A sum of squares for the transverse-field Ising model on an open ladder of three rungs

Each site has a spin ½ with Pauli matrices X, Y, Z, and a string is a product of these. Enclose the lowest eigenvalue E₀ of
  (a) H = −3Z₁Z₂ + Z₁Z₃ + Z₂Z₄ − Z₃Z₄ + Z₃Z₅ + Z₄Z₆ − 3Z₅Z₆ − X₁ − X₂ − X₃ − X₄ − X₅ − X₆
  (b) H = −Z₁Z₂ − 4Z₁Z₃ − 4Z₂Z₄ − 4Z₃Z₄ − 4Z₃Z₅ − 4Z₄Z₆ − Z₅Z₆ − 2X₁ − 2X₂ − 2X₃ − 2X₄ − 2X₅ − 2X₆

Bounds are rounded outwards (lower ones down, upper ones up). Unless stated otherwise, percentages come from the rounded numbers as printed.

(a) Giving each term its own lowest eigenvalue, E₀ ≥ −17. The aim is to write the energy as a constant plus squares A†A, whose means cannot be negative. H is unchanged by the site permutations (1 5)(2 6) and (1 2)(3 4)(5 6). Average the ground state over the group that these generate, and write ≃ between operators that then have equal means. Then H ≃ −6Z₁Z₂ + 4Z₁Z₃ − Z₃Z₄ − 4X₁ − 2X₃. In A†A, two strings with real coefficients leave a cross term only if they commute, and a relative factor i reverses that. Take
  A₁ = 6Z₁Z₂ + 5Z₁Z₃ − 2X₃ − 3iZ₁Y₂ − 2iY₂Z₄ + iZ₂Y₄
    A₁†A₁ = 79 + 60Z₂Z₃ − 24Z₁Z₂X₃ − 36X₂ − 24Z₁X₂Z₄ + 12Z₁Z₄ − 4X₂X₄ ≃ 79 + 72Z₁Z₄ − 24Z₁Z₂X₃ − 36X₁ − 24X₁Z₂Z₃ − 4X₁X₃
  A₂ = 9 − 6Z₁Z₂ + 2Z₁Z₃ − 3X₁ − X₃ − iY₂Z₄ + 2iZ₂Y₄ − iY₄Z₆
    A₂†A₂ = 137 − 108Z₁Z₂ + 36Z₁Z₃ − 54X₁ − 18X₃ − 24Z₂Z₃ + 12Z₁Z₂X₃ + 12Z₁X₂Z₄ + 6X₁X₃ − 4X₂X₄ − 4Z₂Z₆ ≃ 137 − 108Z₁Z₂ + 36Z₁Z₃ − 54X₁ − 18X₃ − 24Z₁Z₄ + 12Z₁Z₂X₃ + 12X₁Z₂Z₃ + 2X₁X₃ − 4Z₁Z₅
  A₃ = 1 + 3Z₃Z₅ − iY₃Z₅ + Z₁Z₅ − Z₄Z₅
    A₃†A₃ = 13 + 6Z₃Z₅ + 2Z₁Z₅ − 2Z₄Z₅ − 6X₃ + 6Z₁Z₃ − 6Z₃Z₄ − 2Z₁Z₄ ≃ 13 + 12Z₁Z₃ + 2Z₁Z₅ − 4Z₁Z₄ − 6X₃ − 6Z₃Z₄
Let W = A₁†A₁ + 2A₂†A₂ + 6A₃†A₃, and compare it with the energy term by term:
operator | coefficient in W | in 36H
Z₁Z₂ | 2·(−108) = −216 | −216
Z₁Z₃ | 2·36 + 6·12 = 144 | 144
Z₃Z₄ | 6·(−6) = −36 | −36
X₁ | −36 + 2·(−54) = −144 | −144
X₃ | 2·(−18) + 6·(−6) = −72 | −72
Z₁Z₄ | 72 + 2·(−24) + 6·(−4) = 0 | 0
Z₁Z₂X₃ | −24 + 2·12 = 0 | 0
X₁Z₂Z₃ | −24 + 2·12 = 0 | 0
X₁X₃ | −4 + 2·2 = 0 | 0
Z₁Z₅ | 2·(−4) + 6·2 = 4 | 0
1 | 79 + 2·137 + 6·13 = 431 | 0
So 36H ≃ W − 431 − 4Z₁Z₅. As ⟨W⟩ ≥ 0 and no string's mean exceeds 1 in size, E₀ ≥ (−431 − 4)/36 = −145/12 ≥ −12.0834.

For an upper bound, take these blocks side by side (unnormalized, with Z = 1 on ↑):
  7|↑↑⟩ + |↑↓⟩ + |↓↑⟩ on sites 1 and 2, with ⟨X₁⟩ = ⟨X₂⟩ = 14/51, ⟨Z₁⟩ = ⟨Z₂⟩ = 49/51, ⟨Z₁Z₂⟩ = 47/51
  |↑↓⟩ + |↓↑⟩ + 6|↓↓⟩ on sites 3 and 4, with ⟨X₃⟩ = ⟨X₄⟩ = 6/19, ⟨Z₃⟩ = ⟨Z₄⟩ = −18/19, ⟨Z₃Z₄⟩ = 17/19
  7|↑↑⟩ + |↑↓⟩ + |↓↑⟩ on sites 5 and 6, with ⟨X₅⟩ = ⟨X₆⟩ = 14/51, ⟨Z₅⟩ = ⟨Z₆⟩ = 49/51, ⟨Z₅Z₆⟩ = 47/51
A term's mean is the product of its parts' means in the blocks. This gives ⟨H⟩ = −3·(47/51) + (49/51)·(−18/19) + (49/51)·(−18/19) − 17/19 + (−18/19)·(49/51) + (−18/19)·(49/51) − 3·(47/51) − 14/51 − 14/51 − 6/19 − 6/19 − 14/51 − 14/51 ≤ −11.7946.

Hence −12.0834 ≤ E₀ ≤ −11.7946, a gap of 2.4% of the trial energy's depth below the spectrum's mean (at 0). Numerically (uncertified) E₀ ≈ −11.8698, so the lower bound has 74% of the slack. Of the unrounded lower bound's slack in the ground state, in shares rounded to add up, the squares in turn hold 20%, 55%, 20%, and the leftover terms 5%.

(b) Term by term, E₀ ≥ −34. Average as before. Then H ≃ −2Z₁Z₂ − 16Z₁Z₃ − 4Z₃Z₄ − 8X₁ − 4X₃. Take
  A₁ = 6 − 5Z₃Z₄ − 3X₄ − 2iZ₄Y₆ + 2iZ₅Y₆ − Z₄Z₅
    A₁†A₁ = 79 − 60Z₃Z₄ − 36X₄ − 20Z₄Z₅ + 10Z₃Z₅ + 12Y₄Y₆ ≃ 79 − 60Z₃Z₄ − 36X₃ − 20Z₁Z₄ + 10Z₁Z₃ + 12Y₁Y₃
  A₂ = 10 − 8Z₃Z₅ − Z₅Z₆ − 4X₅ + iY₃Z₅
    A₂†A₂ = 182 − 160Z₃Z₅ − 20Z₅Z₆ − 80X₅ + 16Z₃Z₆ − 16X₃ − 8Y₃Y₅ ≃ 182 − 160Z₁Z₃ − 20Z₁Z₂ − 80X₁ + 16Z₁Z₄ − 16X₃ − 8Y₁Y₃
Let W = 2A₁†A₁ + 3A₂†A₂:
operator | in W | in 30H
Z₁Z₂ | 3·(−20) = −60 | −60
Z₁Z₃ | 2·10 + 3·(−160) = −460 | −480
Z₃Z₄ | 2·(−60) = −120 | −120
X₁ | 3·(−80) = −240 | −240
X₃ | 2·(−36) + 3·(−16) = −120 | −120
Z₁Z₄ | 2·(−20) + 3·16 = 8 | 0
Y₁Y₃ | 2·12 + 3·(−8) = 0 | 0
1 | 2·79 + 3·182 = 704 | 0
So 30H ≃ W − 704 − 20Z₁Z₃ − 8Z₁Z₄. Thus E₀ ≥ (−704 − 20 − 8)/30 = −122/5 = −24.4.

For an upper bound, take these blocks side by side:
  5|↑↑⟩ + |↑↓⟩ + |↓↑⟩ on sites 1 and 2, with ⟨X₁⟩ = ⟨X₂⟩ = 10/27, ⟨Z₁⟩ = ⟨Z₂⟩ = 25/27, ⟨Z₁Z₂⟩ = 23/27
  7|↑↑⟩ + |↑↓⟩ + |↓↑⟩ on sites 3 and 4, with ⟨X₃⟩ = ⟨X₄⟩ = 14/51, ⟨Z₃⟩ = ⟨Z₄⟩ = 49/51, ⟨Z₃Z₄⟩ = 47/51
  5|↑↑⟩ + |↑↓⟩ + |↓↑⟩ on sites 5 and 6, with ⟨X₅⟩ = ⟨X₆⟩ = 10/27, ⟨Z₅⟩ = ⟨Z₆⟩ = 25/27, ⟨Z₅Z₆⟩ = 23/27
This gives ⟨H⟩ = −23/27 − 4·(25/27)·(49/51) − 4·(25/27)·(49/51) − 4·(47/51) − 4·(49/51)·(25/27) − 4·(49/51)·(25/27) − 23/27 − 2·(10/27) − 2·(10/27) − 2·(14/51) − 2·(14/51) − 2·(10/27) − 2·(10/27) ≤ −23.6848.

Hence −24.4 ≤ E₀ ≤ −23.6848, a gap of 3.0% of the trial energy's depth below the spectrum's mean (at 0). Numerically E₀ ≈ −23.9418, so the lower bound has 64% of the slack. The squares hold 70%, 10%, and the leftover terms 20%.